Four estimates tested against bounds for the four-state quantum Potts model on a triangle with a tail

The bonds ⟨ij⟩ are 1–2, 1–3, 2–3, 3–4. Each site has one of four colours. A bond with equal colours has energy J, and each change of one site's colour has amplitude −h. On which side of the lowest eigenvalue E₀ do the usual estimates from three moments of a state φ fall?
  (a) J = 6; h = 1; φ is built from a configuration of lowest energy
  (b) J = −4 on 3–4 and 6 elsewhere; h = 3 on site 3, 2 on site 4 and 1 elsewhere; φ is built from a configuration of lowest energy

Bounds are rounded outwards (lower ones down, upper ones up), while estimates and Ritz values are rounded to the nearest. Percentages come from the rounded numbers as printed.

(a) No off-diagonal element is positive, so by Perron–Frobenius some ground state is nonnegative and has every symmetry. Up to the site permutation (1 2), and renaming the colours, the amplitudes (with their weights) are ψ₁ on AAAA (4), ψ₂ on AAAB (12), ψ₃ on AABA (12), ψ₄ on AABB (12), ψ₅ on AABC (24), ψ₆ on ABAA (24), ψ₇ on ABAB (24), ψ₈ on ABAC (48), ψ₉ on ABCA (48), ψ₁₀ on ABCC (24), ψ₁₁ on ABCD (24). The weight w counts the configurations that share an amplitude. H is symmetric for the squared norm Σ wψ², and ⟨H⟩ = Σ wψ(Hψ)/Σ wψ². On the amplitudes, H acts as
  (Hψ)₁ = 24ψ₁ − 3ψ₂ − 3ψ₃ − 6ψ₆
  (Hψ)₂ = −ψ₁ + 16ψ₂ − ψ₄ − 2ψ₅ − 2ψ₇ − 4ψ₈
  (Hψ)₃ = −ψ₁ + 4ψ₃ − ψ₄ − 2ψ₅ − 2ψ₇ − 4ψ₉
  (Hψ)₄ = −ψ₂ − ψ₃ + 12ψ₄ − 4ψ₅ − 2ψ₆ − 4ψ₁₀
  (Hψ)₅ = −ψ₂ − ψ₃ − 2ψ₄ + 4ψ₅ − 2ψ₈ − 2ψ₉ − 2ψ₁₁
  (Hψ)₆ = −ψ₁ − ψ₄ + 10ψ₆ − 2ψ₇ − 2ψ₈ − 2ψ₉ − 2ψ₁₀
  (Hψ)₇ = −ψ₂ − ψ₃ − 2ψ₆ + 6ψ₇ − 4ψ₈ − 4ψ₉
  (Hψ)₈ = −ψ₂ − ψ₅ − ψ₆ − 2ψ₇ + 3ψ₈ − ψ₉ − ψ₁₀ − 2ψ₁₁
  (Hψ)₉ = −ψ₃ − ψ₅ − ψ₆ − 2ψ₇ − ψ₈ − 3ψ₉ − ψ₁₀ − 2ψ₁₁
  (Hψ)₁₀ = −2ψ₄ − 2ψ₆ − 2ψ₈ − 2ψ₉ + 4ψ₁₀ − 2ψ₁₁
  (Hψ)₁₁ = −2ψ₅ − 4ψ₈ − 4ψ₉ − 2ψ₁₀

φ = (0, 0, 0, 0, 0, 0, 0, 0, 1, 0, 0) has Hφ = (0, 0, −4, 0, −2, −2, −4, −1, −3, −2, −4) and H²φ = (24, 16, 8, 24, 12, 0, 0, 22, 36, 12, 24). Its means of H, H² and H³ are −144/48, 1728/48, −10080/48, so its energy is η = −3, with variance σ² = 27 and third central moment κ = 60. In the span of φ and Hφ, the Ritz values are η + y ± √(y² + σ²) with y = κ/(2σ²), here −17/9 ± √(100/81 + 27) ≈ −7.203, 3.425, and φ's squared overlap with the lower state is p = [1 + y/√(y² + σ²)]/2 ≈ 0.605.

For any positive ψ, the lowest level is a weighted average of the entry-by-entry ratios Hψ/ψ, as the overlap of ψ with that nonnegative ground state shows. So the least ratio is a lower bound (Barta), while ⟨H⟩ is an upper bound. ψ = (7, 11, 30, 15, 29, 17, 30, 28, 57, 28, 55) gives Hψ = (−57, −76, −248, −123, −235, −138, −235, −228, −473, −232, −454), with ratios of about −8.14, −6.91, −8.27, −8.2, −8.10, −8.12, −7.83, −8.14, −8.30, −8.29, −8.25. The least gives E₀ ≥ −473/57 ≥ −8.2983, and ⟨H⟩ = (−1596 − 10032 − 89280 − 22140 − 163560 − 56304 − 169200 − 306432 − 1294128 − 155904 − 599280)/(196 + 1452 + 10800 + 2700 + 20184 + 6936 + 21600 + 37632 + 155952 + 18816 + 72600) ≤ −8.2204.

Hence −8.2983 ≤ E₀ ≤ −8.2204, a gap of 0.95% of the trial energy's depth below the best unsymmetrized configuration (at 0). Numerically (uncertified) E₀ ≈ −8.2221, so the lower bound has 98% of the slack.

Set against that enclosure, the estimates from φ (with the Ritz values and p unrounded) are
  Weinstein, η − σ: −8.196, above E₀
  Temple, η − σ²/(β − η) with the upper Ritz value for β: −7.203, above E₀
  Davidson, which multiplies the lower Ritz value's gain on η by 2 − p: −8.864, below E₀
  connected moments, η − σ⁴/κ: −15.150, below E₀
Temple's formula has returned the lower Ritz value, an upper bound: it needs a β that is at most the second level. Weinstein's interval η ± σ always holds some level, but here not the lowest.

(b) Now
  (Hψ)₁ = 14ψ₁ − 6ψ₂ − 9ψ₃ − 6ψ₆
  (Hψ)₂ = −2ψ₁ + 14ψ₂ − 3ψ₄ − 6ψ₅ − 2ψ₇ − 4ψ₈
  (Hψ)₃ = −3ψ₁ − 2ψ₄ − 4ψ₅ − 2ψ₇ − 4ψ₉
  (Hψ)₄ = −3ψ₂ − 2ψ₃ + 2ψ₄ − 10ψ₅ − 2ψ₆ − 4ψ₁₀
  (Hψ)₅ = −3ψ₂ − 2ψ₃ − 5ψ₄ + ψ₅ − 2ψ₈ − 2ψ₉ − 2ψ₁₁
  (Hψ)₆ = −ψ₁ − ψ₄ − 5ψ₇ − 4ψ₈ − 6ψ₉ − 2ψ₁₀
  (Hψ)₇ = −ψ₂ − ψ₃ − 5ψ₆ + 6ψ₇ − 6ψ₈ − 8ψ₉
  (Hψ)₈ = −ψ₂ − ψ₅ − 2ψ₆ − 3ψ₇ − ψ₉ − 3ψ₁₀ − 4ψ₁₁
  (Hψ)₉ = −ψ₃ − ψ₅ − 3ψ₆ − 4ψ₇ − ψ₈ − 6ψ₉ − 2ψ₁₀ − 3ψ₁₁
  (Hψ)₁₀ = −2ψ₄ − 2ψ₆ − 6ψ₈ − 4ψ₉ − 6ψ₁₀ − 5ψ₁₁
  (Hψ)₁₁ = −2ψ₅ − 8ψ₈ − 6ψ₉ − 5ψ₁₀

φ = (0, 0, 0, 0, 0, 0, 0, 0, 0, 1, 0) has Hφ = (0, 0, 0, −4, 0, −2, 0, −3, −2, −6, −5) and H²φ = (12, 24, 16, 20, 40, 40, 44, 44, 48, 99, 66). Its means of H, H² and H³ are −144/24, 2376/24, −36000/24, so η = −6, with σ² = 63 and κ = −150. The Ritz values are −151/21 ± √(625/441 + 63) ≈ −15.217, 0.836, and p ≈ 0.426.

ψ = (13, 11, 19, 24, 19, 29, 24, 25, 34, 44, 35) gives Hψ = (−229, −206, −347, −447, −360, −549, −453, −466, −643, −831, −662), with ratios of about −17.62, −18.73, −18.26, −18.625, −18.95, −18.93, −18.875, −18.64, −18.91, −18.89, −18.91. The least gives E₀ ≥ −360/19 ≥ −18.9474, and ⟨H⟩ = (−11908 − 27192 − 79116 − 128736 − 164160 − 382104 − 260928 − 559200 − 1049376 − 877536 − 556080)/(676 + 1452 + 4332 + 6912 + 8664 + 20184 + 13824 + 30000 + 55488 + 46464 + 29400) ≤ −18.8427.

Hence −18.9474 ≤ E₀ ≤ −18.8427, a gap of 0.71% of the trial energy's depth below the best unsymmetrized configuration (at −4). Numerically E₀ ≈ −18.8439, so the lower bound has 99% of the slack.

Set against that enclosure, the estimates from φ (with the Ritz values and p unrounded) are
  Weinstein: −13.937, above E₀
  Temple: −15.217, above E₀
  Davidson: −20.508, below E₀
  connected moments: 20.460, above E₀